Relaxation rate of a kinetically constrained spin chain

In equilibrium the sites of an infinite chain independently hold 0 or 1, with probabilities 1/3 and 2/3. Site i is redrawn at rate 1 in the surroundings 1·1, at rate 2 in the surroundings 0·1 and at rate 3 in the surroundings 0·0 (the dot is site i), and is frozen otherwise. Bound the generator's gap Δ.

All bounds are rounded outwards (lower ones down, upper ones up). The percentage width comes from the printed bounds, as does the percentage after “at least”, which is rounded down.

Minus the generator is H = Σhᵢ, where hᵢ = g(1 − average over site i), and the rate g depends on the context, which is written with a dot for that site. A site with 1 on its right is always mobile, so that string can spread to free any site, and only constants are invariant.

On 2 free sites (in parentheses) between fixed ones, the nonzero blocks of H are
0(00,01,10,11)0: [[12,−6,−6,0], [−3,7,0,−4], [−3,0,3,0], [0,−2,0,2]]/3, characteristic polynomial x(3x³ − 24x² + 47x − 18), eigenvalues 0, 0.505, 2.28, 5.22
0(00,01,10,11)1: [[10,−4,−6,0], [−2,6,0,−4], [−3,0,5,−2], [0,−2,−1,3]]/3, characteristic polynomial x(9x³ − 72x² + 167x − 114), eigenvalues 0, 1.26, 2.24, 4.51
1(00,01,11)0: [[6,−6,0], [−3,5,−2], [0,−1,1]]/3, characteristic polynomial x(3x² − 12x + 7), eigenvalues 0, (6 − √15)/3, (6 + √15)/3
1(00,01,10,11)1: [[4,−4,0,0], [−2,4,0,−2], [0,0,2,−2], [0,−1,−1,2]]/3, characteristic polynomial x(9x³ − 36x² + 40x − 12), eigenvalues 0, 0.489, 1.16, 2.35

On 3 free sites, the slowest blocks of H are
0(000,001,010,011,100,101,110,111)0: [[18,−6,−6,0,−6,0,0,0], [−3,13,0,−4,0,−6,0,0], [−3,0,7,0,0,0,−4,0], [0,−2,0,6,0,0,0,−4], [−3,0,0,0,9,−6,0,0], [0,−3,0,0,−3,8,0,−2], [0,0,−2,0,0,0,2,0], [0,0,0,−2,0,−1,0,3]]/3, characteristic polynomial x(27x⁷ − 594x⁶ + 5082x⁵ − 21756x⁴ + 49471x³ − 57666x² + 29380x − 3960), eigenvalues 0, 0.202, 0.994, 2.25, 2.40, …
1(000,001,010,011,100,101,110,111)0: [[12,−6,−6,0,0,0,0,0], [−3,7,0,−4,0,0,0,0], [−3,0,5,0,0,0,−2,0], [0,−2,0,4,0,0,0,−2], [0,0,0,0,6,−6,0,0], [0,0,0,0,−3,5,0,−2], [0,0,−1,0,0,0,1,0], [0,0,0,−1,0,−1,0,2]]/3, characteristic polynomial x(27x⁷ − 378x⁶ + 1992x⁵ − 5034x⁴ + 6415x³ − 3984x² + 1042x − 72), eigenvalues 0, 0.104, 0.468, 0.890, 1.36, …

A short certificate, checked exactly, is M = 0.4{h₁,h₂} + 0.45{h₂,h₃} + 0.15{h₃,h₄} + 0.6{h₁,h₃} + 0.4{h₂,h₄} + {h₁,h₄} + ΣᵢΣ_P aᵢ(P) g(P) Pᵢ ≥ 0, where h = Σg(P) P, with one projector P for each context:
context | g | a₁, a₂, a₃, a₄ | g − Σa
0·0 | 3 | 0.2, 1.15, 1.2, 0.2 | 0.25
0·1 | 2 | 0.25, 0.88, 0.58, 0.04 | 0.25
1·1 | 1 | 0.18, 0.42, 0.15, 0 | 0.25
The anticommutators have total weight 1 at each distance up to 3, as in H², and farther terms commute and have products ≥ 0. So the translates of M add up to at most H² − 0.25H, and Δ ≥ 0.25.

Upper bounds. A test function Σₓe^(ikx)uₓ gives Δ ≤ f/S, its Dirichlet form over its variance, per site. Below, [w] is 1 where the string w occurs and 0 elsewhere. For u = [10] at k = π, f sums probability × rate × |change|² over one direction of each move that contributes: 0(1→0)0 2/27 × 1 × 1; 1(1→0)1 8/27 × 1/3 × 1. S is the Fourier sum of the covariances at all distances, and both come from unrounded values. The best few distinct bounds from each length of string, with k the best multiple of π/2 or π/3 for each u:
u | mean | covariance at distance 0, 1, … | k | S | f | Δ ≤
[0] | 1/3 | 2/9 | 0 | 2/9 | 22/81 | 11/9
[10] | 2/9 | 14/81, −4/81 | π | 22/81 | 14/81 | 7/11
[11] | 4/9 | 20/81, 8/81 | 0 | 4/9 | 40/81 | 10/9
[110] | 4/27 | 92/729, −16/729, −16/729 | π | 92/729 | 64/729 | 16/23
[111] | 8/27 | 152/729, 80/729, 32/729 | 0 | 376/729 | 472/729 | 59/47
[1110] | 8/81 | 584/6561, −64/6561, −64/6561, −64/6561 | π | 712/6561 | 728/6561 | 91/89
[11110] | 16/243 | 0.0615, −256/59049, −256/59049, −256/59049, … | π | 3632/59049 | 5152/59049 | 322/227
[111110] | 32/729 | 0.0420, −0.00193, −0.00193, −0.00193, … | π | 0.0458 | 0.0767 | 1.68
Optimizing u on 2, 3, 7, 9 sites (2, 4, 64, 256 parameters, 0.6 s) gives Δ ≤ 0.592, 0.395, 0.381057, 0.381057 at k = π.

Lower bounds. Let εₘ be the least nonzero level of m consecutive terms with the worst fixed boundary. Terms more than 1 apart commute, so their products are ≥ 0, and ‖h‖ ≤ 3. Squaring the block and adding its translates, as Knabe did, then gives Δ ≥ (mεₘ − 3)/(m − 1), which no length below makes positive. More flexibly, a semidefinite program makes Σᵢⱼhᵢhⱼ/(m − |i − j|) − γΣhᵢ/m + Y⊗1 − 1⊗Y ≥ 0 on the block, where Y acts on the excited states of m − 1 terms, within each class of strings that they connect. Over all translates Y cancels and only distant products are missing, so H² ≥ γH and Δ ≥ γ.
m | largest matrix | εₘ ≥ | that boundary | unknowns in Y | γ | seconds
2 | 4 | 0.4886 | 1…1 | 3 | fails (≈ −1.4) | 0.02
3 | 8 | 0.1041 | 1…0 | 21 | 0.100 | 0.03
4 | 16 | 0.1385 | 1…0 | 112 | 0.3758 | 0.06
5 | 32 | 0.1452 | 1…0 | 480 | 0.38080 | 0.2
6 | 64 | 0.1463 | 1…0 | 1984 | 0.381044 | 3
7 | 128 | 0.1465 | 1…0 | – | not run | 0.04
8 | 256 | 0.1465 | 1…0 | – | not run | 0.2

What mattered at m = 6. Each version of that inequality is limited by a worst block state (uncertified), whose products at distance 0, 1, … add up to about the best γ, in units of its energy. With Y = 0 it has ≈0, <1, 3, 28, 46, 23% of its energy on successive terms, whereas Y forces equal shares.
version | % of its energy in the leading contexts | products by distance | γ
Y = 0 | 0·0: 67, 0·1: 20, 1·1: 13 | 2.532, −3.031, 0.209, 0.023, 0.001, ≈0 | none
no products beyond distance 1 | 1·1: 63, 0·0: 19, 0·1: 18 | 1.5642, −1.4933 | 0.0708
full | 1·1: 63, 0·1: 19, 0·0: 18 | 1.547, −1.409, 0.207, 0.035, 0.001, ≈0 | 0.381044

So 0.381044 ≤ Δ ≤ 0.381057, a width of 0.0034% of the upper bound. The level ε₈ ≤ 0.1466, with ≈0, ≈0, <1, 1, 4, 32, 43, 20% of its energy on successive terms, lies at least 61% below Δ: the ends put it inside the bulk gap.